A donor with 49 nuclei, in a field

An electron spin 1/2 has H = 200 Sᶻ + Σ A S·I (model values, MHz) with 1 × ³¹P (I = 1/2, A = 30), 12 × ²⁹Si (I = 1/2, A = 10), 12 × ²⁹Si (I = 1/2, A = 6) and 24 × ²⁹Si (I = 1/2, A = 4). Bound the lowest energy E at M = Sᶻ + Σ Iᶻ = −10, 0 and 17.

Bounds are rounded outwards (lower ones down, upper ones up), and the pieces' minima and the coefficients in Hψ/ψ are rounded down. Gains and percentages come from the printed bounds.

A star of bonds has no sign problem, so by Perron–Frobenius each group's total spin K is maximal in the lowest state, K = (1/2, 6, 6, 12). Give each a piece A S·K + βSᶻ − μm, with m = Sᶻ + Kᶻ. These sum to H − μM if Σβ = 200 + 3μ, and then E ≥ μM + the sum of their minima. Their lower Breit–Rabi levels are −A/4 − μm − ½√(A²(K+½)² + 2Aβm + β²), or AK/2 ± β/2 − μm in the stretched states m = ±(K+½). With μ = 0, β = (95, 55, 33, 17) gives E ≥ −57.313 − 60.163 − 36.098 − 33.989 = −187.563 at every M.

Barta's bound is E ≥ min Hψ/ψ for any ψ > 0, with the off-diagonal elements made negative. View a group as 2K qubits with n up, and take ψ = Π zⁿ. To the diagonal energy, flip-flops add −Σ|A|z(2K − n)/2 with the electron up, and −Σ|A|n/(2z) with it down.

M = −10. The basis state Sᶻ = −1/2, Kᶻ = (1/2, 6, −4, −12) gives E ≤ −(200 + 30×1/2 + 10×6 − 6×4 − 4×12)/2 = −101.5. With μ = −3 the minima are:
  A = 30, β = 26, at m = 0: −7.5 − ½√(30² + 26²) ≥ −27.350
  A = 10, β = 52, at m = 1/2: −2.5 + 1.5 − ½√(65² + 520 + 52²) ≥ −44.154
  A = 6, β = 47, at m = −5/2: −1.5 − 7.5 − ½√(39² − 1410 + 47²) ≥ −33.084
  A = 4, β = 66, at m = −19/2: −1 − 28.5 − ½√(50² − 5016 + 66²) ≥ −50.948
So E ≥ −27.350 − 44.154 − 33.084 − 50.948 + 30 = −125.536. With z = (2.1, 2.1, 0.77, 0.41), Hψ/ψ is at least:
  electron up, Σn = 14: −184.4 + 46.5n₁ + 15.5n₂ + 5.31n₃ + 2.82n₄, least at (0, 0, 0, 14): −144.92
  electron down, Σn = 15: −20.5 − 22.143n₁ − 7.381n₂ − 6.897n₃ − 6.879n₄, least at (1, 12, 2, 0): −145.009
So E ≥ −145.009 by Barta. Diagonalizing 455 states certifies [−112.976, −112.975], with ⟨Kᶻ⟩ ≈ (0.36, 1.89, −2.28, −9.57).

M = 0. The basis state Sᶻ = −1/2, Kᶻ = (1/2, 6, 6, −12) gives E ≤ −(200 + 30×1/2 + 10×6 + 6×6 − 4×12)/2 = −131.5. With μ = −2.1 the minima are:
  A = 30, β = 37, at m = 0: −7.5 − ½√(30² + 37²) ≥ −31.318
  A = 10, β = 37, at m = 5/2: −2.5 + 5.25 − ½√(65² + 1850 + 37²) ≥ −40.390
  A = 6, β = 44, at m = 1/2: −1.5 + 1.05 − ½√(39² + 264 + 44²) ≥ −30.950
  A = 4, β = 75.7, at m = −11/2: −1 − 11.55 − ½√(50² − 3330.8 + 75.7²) ≥ −47.549
So E ≥ −31.318 − 40.390 − 30.950 − 47.549 = −150.207. With z = (2.2, 2.2, 2.2, 1), Hψ/ψ is at least:
  electron up, Σn = 24: −271.7 + 48n₁ + 16n₂ + 9.6n₃ + 4n₄, least at (0, 0, 0, 24): −175.7
  electron down, Σn = 25: −20.5 − 21.819n₁ − 7.273n₂ − 4.364n₃ − 4n₄, least at (1, 12, 12, 0): −181.963
So E ≥ −181.963 by Barta. Diagonalizing 674 states certifies [−139.005, −139.004], with ⟨Kᶻ⟩ ≈ (0.42, 4.09, 1.64, −5.71).

M = 17. The basis state Sᶻ = −1/2, Kᶻ = (1/2, 6, 6, 5) gives E ≤ −(200 + 30×1/2 + 10×6 + 6×6 + 4×5)/2 = −165.5. With μ = −1.4 the minima are:
  A = 30, β = 66, at m = 0: −7.5 − ½√(30² + 66²) ≥ −43.750
  A = 10, β = 24, at m = 11/2: −2.5 + 7.7 − ½√(65² + 2640 + 24²) ≥ −37.931
  A = 6, β = 29.8, at m = 9/2: −1.5 + 6.3 − ½√(39² + 1609.2 + 29.8²) ≥ −26.895
  A = 4, β = 76, at m = 11/2: −1 + 7.7 − ½√(50² + 3344 + 76²) ≥ −47.199
So E ≥ −43.750 − 37.931 − 26.895 − 47.199 − 23.8 = −179.575. With z = (4.4, 7, 12, 19), Hψ/ψ is at least:
  electron up, Σn = 41: −1809.5 + 81n₁ + 40n₂ + 39n₃ + 40n₄, least at (0, 12, 12, 17): −181.5
  electron down, Σn = 42: −20.5 − 18.41n₁ − 5.715n₂ − 3.25n₃ − 2.106n₄, least at (1, 12, 12, 17): −182.292
So E ≥ −182.292 by Barta. Diagonalizing 145 states certifies [−170.794, −170.793], with ⟨Kᶻ⟩ ≈ (0.48, 5.59, 5.17, 6.24).

Each bound's distance from the upper end of E's enclosure, relative to that end's gain below the basis state. The last two bounds optimize a log ψ that is quadratic in the n's:
M | gain | pieces | Barta | quadratic, lower | quadratic, upper
−10 | 11.475 | 109% | 279% | −113.93 (8.3%) | −112.961 (0.12%)
0 | 7.504 | 149% | 572% | −141.10 (28%) | −138.982 (0.29%)
17 | 5.293 | 166% | 217% | −172.37 (30%) | −170.773 (0.38%)